Glauber dynamics of a lattice gas on the kagome lattice

Every site of the kagome lattice (each site has 4 neighbours) has a particle (●) or none (○). A configuration's weight has a factor 1/4 per bond with both ends occupied and 2/3 per particle. At rate 1 each site is redrawn given the rest. Bound the generator's least nonzero decay rate Δ, for all large periodic systems whose sides are multiples of 6 cells.

All bounds and ranges are rounded outwards (lower limits down, upper ones up). The percentage width comes from the printed bounds.

Dobrushin's bound. A one-site difference between two coupled copies heals at rate 1. It spreads to a neighbour no faster than its influence, the total variation by which it changes that neighbour's law. So Δ ≥ 1 − Σ influence. Throughout, outside neighbours are treated as independent, even if shared or adjacent, which only adds cases. A site's law, as one neighbour (the partner) changes, with one row for each value of its odds:
other neighbours | odds ●:○ without the partner | P(●) if the partner is ●, ○ | influence
●●● | 1:96 | 1/385, 1/97 | 288/37345
●●○ | 1:24 | 1/97, 1/25 | 72/2425
●○○ | 1:6 | 1/25, 1/7 | 18/175
○○○ | 2:3 | 1/7, 2/5 | 9/35
Here 1 − (4·9/35) is −1/35, so it fails.

Pairs. Minus the generator is a sum H of projectors hₓ = 1 − (conditional average over site x), which commute unless adjacent, so H² ≥ H + Σ{h,h′} over bonds. Also {h,h′} ≥ −c(h + h′), with c the two sites' maximal correlation given the rest. The largest distinct values:
their odds without each other | joint weights | c²
2:3, 2:3 | [[1,6], [6,9]] | 27²/(7·15·7·15) = 81/1225
So the largest c equals the largest influence, and this gains nothing on Dobrushin.

The coefficient of h may depend on the other sites, which h leaves alone. An exact check shows {h,h′} + ah + a′h′ ≥ 0 with these a, listed by the site's odds without its partner, for partner ●, ○:
1:96 → 0.196, 0.008; 2:3 → 0.514, 0.197; 1:24 → 0.26, 0.028; 1:6 → 0.366, 0.091
Over its bonds, a site's a add up to 4·0.196 = 0.784 amid ●●●●; 0.008 + 3·0.26 = 0.788 amid ●●●○; 2·0.028 + 2·0.366 = 0.788 amid ●●○○; 0.514 + 3·0.091 = 0.787 amid ●○○○; 4·0.197 = 0.788 amid ○○○○. The largest possible sum is 0.788, so Δ ≥ 0.212.

Clusters. A semidefinite program shares the products in H² among the bonds and the connected sets of k sites, so that each set's Σb{h,h′} + Σah is ≥ 0 for every boundary. Then Δ ≥ 1 − Σa, summed over the sets that contain a site.
k | shapes | boundary cases | Δ ≥ (each a constant) | Δ ≥ (each a depends on the neighbours) | unknowns in the latter | seconds
2 | 1 | 10 | fails (≈ −0.029) | 0.215 | 8 | 0.03
3 | 2 | 50 | 0.488 | 0.542 | 37 | 0.1
4 | 2 | 136 | 0.499 | 0.547 | 68 | 1
5 | 4 | 517 | 0.535 | 0.572 | 154 | 27
Without the positive products of non-neighbours, k = 5 gives 0.549.

Upper bound. Δ ≤ ⟨H²⟩/⟨H⟩ for any test function. Take Σεₓuₓ, with u = 1, 0 on ●, ○ and ε having phases in multiples of π/3 whose differences have mean cosine −1/2 (averaging over the pattern's symmetric images gives every such bond that mean). With dₓ = hₓuₓ, the ratio is 1 + 2Σ_bonds Re(ε*ε′)⟨dd′⟩/Σ_sites |ε|²⟨d²⟩. Each average lies between its extremes over all boundary conditions of a surrounding patch:
patch | ⟨d²⟩ | ⟨dd′⟩ | Δ ≤
7 sites (0.01 s) | 0.121 to 0.207 | 0.0192 to 0.0479 | 0.815
10 sites (0.01 s) | 0.122 to 0.186 | 0.0195 to 0.041 | 0.791
14 sites (0.03 s) | 0.125 to 0.157 | 0.02 to 0.0331 | 0.746
20 sites (0.3 s) | 0.137 to 0.154 | 0.0217 to 0.0277 | 0.719
Per cell, the last is 1 + (−6·0.0217)/(3·0.154). So 0.572 ≤ Δ ≤ 0.719, a width of 20% of the upper bound.